A one-dimensional cluster A₃BC with contact forces

The real line holds three bosons A of mass 1, one particle B of mass 1 and one particle C of mass 1. H = Σpᵢ²/2mᵢ + Σgᵢⱼδ(xᵢ − xⱼ) over ten pairs (ħ = 1), where g(AA) = 1, g(AB) = −1, g(AC) = −3 and g(BC) = −1. Is A₃BC stable, and where is the bottom E of its spectrum?

Decimal bounds, including those on the margin of stability, are rounded outwards (lower ones down, upper ones up). Percentages come from the printed bounds.

A pair of reduced mass μ has the cusp exp(−κ|x|), with κ = −μg: κ(AA) = −1 × 1/2 = −1/2, κ(AB) = 1 × 1/2 = 1/2, κ(AC) = 3 × 1/2 = 3/2 and κ(BC) = 1 × 1/2 = 1/2. So AB is bound at −½ × 1/2 × 1 = −1/4, AC is bound at −½ × 3/2 × 3 = −9/4 and BC is bound at −½ × 1/2 × 1 = −1/4.

Hall–Post: the internal kinetic energy is the sum of the pairs' relative ones with weights (mᵢ + mⱼ)/5, and each weight divides that pair's energy. Dropping the AA repulsion leaves E ≥ −3 × (1/4)/(2/5) − 3 × (9/4)/(2/5) − (1/4)/(2/5) = −155/8 = −19.3750.

Barta: E is at least the least Hψ/ψ of any positive ψ. The product ψ of the ten cusps cancels every δ, and decays in each gap at the rate a = Σκ of the pairs spanning it. With vᵢ = −∂ᵢ ln ψ/mᵢ, the ten orderings up to reflection have
ordering | a | v | Hψ/ψ = −Σ½mv² | probability
AAABC | 1, 3, 6, 5 | −1, −2, −3, 1, 5 | −20 | 1/65
AAACB | 1, 3, 6, 2 | −1, −2, −3, 4, 2 | −17 | 1/26
AABAC | 1, 3, 3, 5 | −1, −2, 0, −2, 5 | −17 | 2/65
AABCA | 1, 3, 3, 1 | −1, −2, 0, 2, 1 | −5 | 2/13
AACAB | 1, 3, 2, 2 | −1, −2, 1, 0, 2 | −5 | 3/26
AACBA | 1, 3, 2, 1 | −1, −2, 1, 1, 1 | −4 | 3/13
ABAAC | 1, 2, 3, 5 | −1, −1, −1, −2, 5 | −16 | 3/65
ABACA | 1, 2, 3, 1 | −1, −1, −1, 2, 1 | −4 | 3/13
ACAAB | 1, 3, 2, 2 | −1, −2, 1, 0, 2 | −5 | 3/26
BAAAC | 2, 2, 3, 5 | −2, 0, −1, −2, 5 | −17 | 3/130
The least value, in AAABC, proves E ≥ −20. The probabilities go as 1/Πa, and averaging gives E ≤ −83/13 ≤ −6.3846.

The v need not be a gradient. Squaring ∂ᵢ + mᵢvᵢ proves E ≥ −max Σ½mv² whenever the separation speeds of two neighbours, before and after their exchange, add up to at least −2g: −2 for AA, 2 for AB, 6 for AC and 2 for BC. The optimum rounds to this, with v reversed and negated in mirror images.
ordering | v | Σ½mv²
AAABC | −0.19, −1.19, −2.19, 0.45, 3.14 | 8.1552
AAACB | −0.37, −1.37, −2.37, 2.4, 1.71 | 8.1574
AABAC | −0.65, −1.65, −0.27, −0.91, 3.5 | 8.148
AABCA | −1.29, −2.29, −0.41, 1.2, 2.79 | 8.1502
AACAB | −1.52, −2.52, 0.23, 1.46, 2.33 | 8.1371
AACBA | −1.59, −2.59, 0.76, 1.15, 2.28 | 8.16735
ABAAC | −1.24, −0.85, −0.23, −1.23, 3.54 | 8.17875
ABACA | −1.89, −1.25, −1.13, 1.52, 2.75 | 8.1422
ACAAB | −2.6, −1.63, 1.62, 0.62, 1.98 | 8.17305
BAAAC | −1.29, 0.32, −0.68, −1.68, 3.35 | 8.1369
In AACBA, for instance, AA has 2 × (−1) = −2, AC has 3.35 + 2.65 = 6 with ACABA, CB has 0.39 + 1.61 = 2 with AABCA and BA has 1.13 + 0.87 = 2 with AACAB. Hence E ≥ −8.17875.

For an upper bound, let the rate in a gap depend freely on the two groups that it separates: a = 1.7 for A–A₂BC, 2 for B–A₃C, 4.1 for C–A₃B, 3.5 for A₂–ABC, 2.7 for AB–A₂C, 3.4 for AC–A₂B and 5.2 for BC–A₃.
ordering | probability, rounded to sum to 1 | v | Σ½mv² | contacts Σga
AAABC | 0.0340 | −1.7, −1.8, −1.7, 1.1, 4.1 | 13.52 | 1.7 + 3.5 − 5.2 − 4.1 = −4.1
AAACB | 0.0698 | −1.7, −1.8, −1.7, 3.2, 2 | 11.63 | 1.7 + 3.5 − 15.6 − 2 = −12.4
AABAC | 0.0521 | −1.7, −1.8, 0.1, −0.7, 4.1 | 11.72 | 1.7 − 3.5 − 3.4 − 12.3 = −17.5
AABCA | 0.1256 | −1.7, −1.8, 0.1, 1.7, 1.7 | 5.960 | 1.7 − 3.5 − 3.4 − 5.1 = −10.3
AACAB | 0.1344 | −1.7, −1.8, 0.8, 0.7, 2 | 5.630 | 1.7 − 10.5 − 8.1 − 2 = −18.9
AACBA | 0.1581 | −1.7, −1.8, 0.8, 1, 1.7 | 5.330 | 1.7 − 10.5 − 2.7 − 1.7 = −13.2
ABAAC | 0.0675 | −1.7, −1, −0.7, −0.7, 4.1 | 10.84 | −1.7 − 2.7 + 3.4 − 12.3 = −13.3
ABACA | 0.1628 | −1.7, −1, −0.7, 1.7, 1.7 | 5.080 | −1.7 − 2.7 − 10.2 − 5.1 = −19.7
ACAAB | 0.1383 | −1.7, −1.7, 0.7, 0.7, 2 | 5.380 | −5.1 − 10.2 + 2.7 − 2 = −14.6
BAAAC | 0.0574 | −2, −0.7, −0.7, −0.7, 4.1 | 11.14 | −2 + 2.7 + 3.4 − 12.3 = −8.2
The unrounded entries give E ≤ −7.2598, and sums of 3, 8 and 24 such functions, with identical particles told apart and then symmetrized, give −7.4580, −7.5076 and −7.5318 (2.6 s).

Against E ≤ −7.5318, relative gaps are 157% for Hall–Post, 166% for Barta and 8.3% for the unrounded v, whose bound is −8.1547 (20 ms). Dropping the AA repulsion lowers that to −10.459. Uncertified, the optimum's multipliers (and the trial state) give probability 0.118 (0.153) to ABACA, 0.120 (0.143) to AACBA and 0.117 (0.132) to AACAB, the trial state's three likeliest orderings, while ⟨δ⟩ is 0.54 (0.71) for AA, 0.92 (0.98) for AB, 1.55 (1.46) for AC and 1.20 (1.17) for BC.

The same bound on the fragments gives thresholds of at least −5.9058 for A + A₂BC, at least −5.8570 for B + A₃C, at least −4.4622 for AB + A₂C, at least −3.2198 for A₂ + ABC, at least −2.6945 for AC + A₂B, at least −0.5736 for C + A₃B and −1/4 for BC + A₃. So A₃BC is stable, by at least 1.6260, or about 22% of |E|.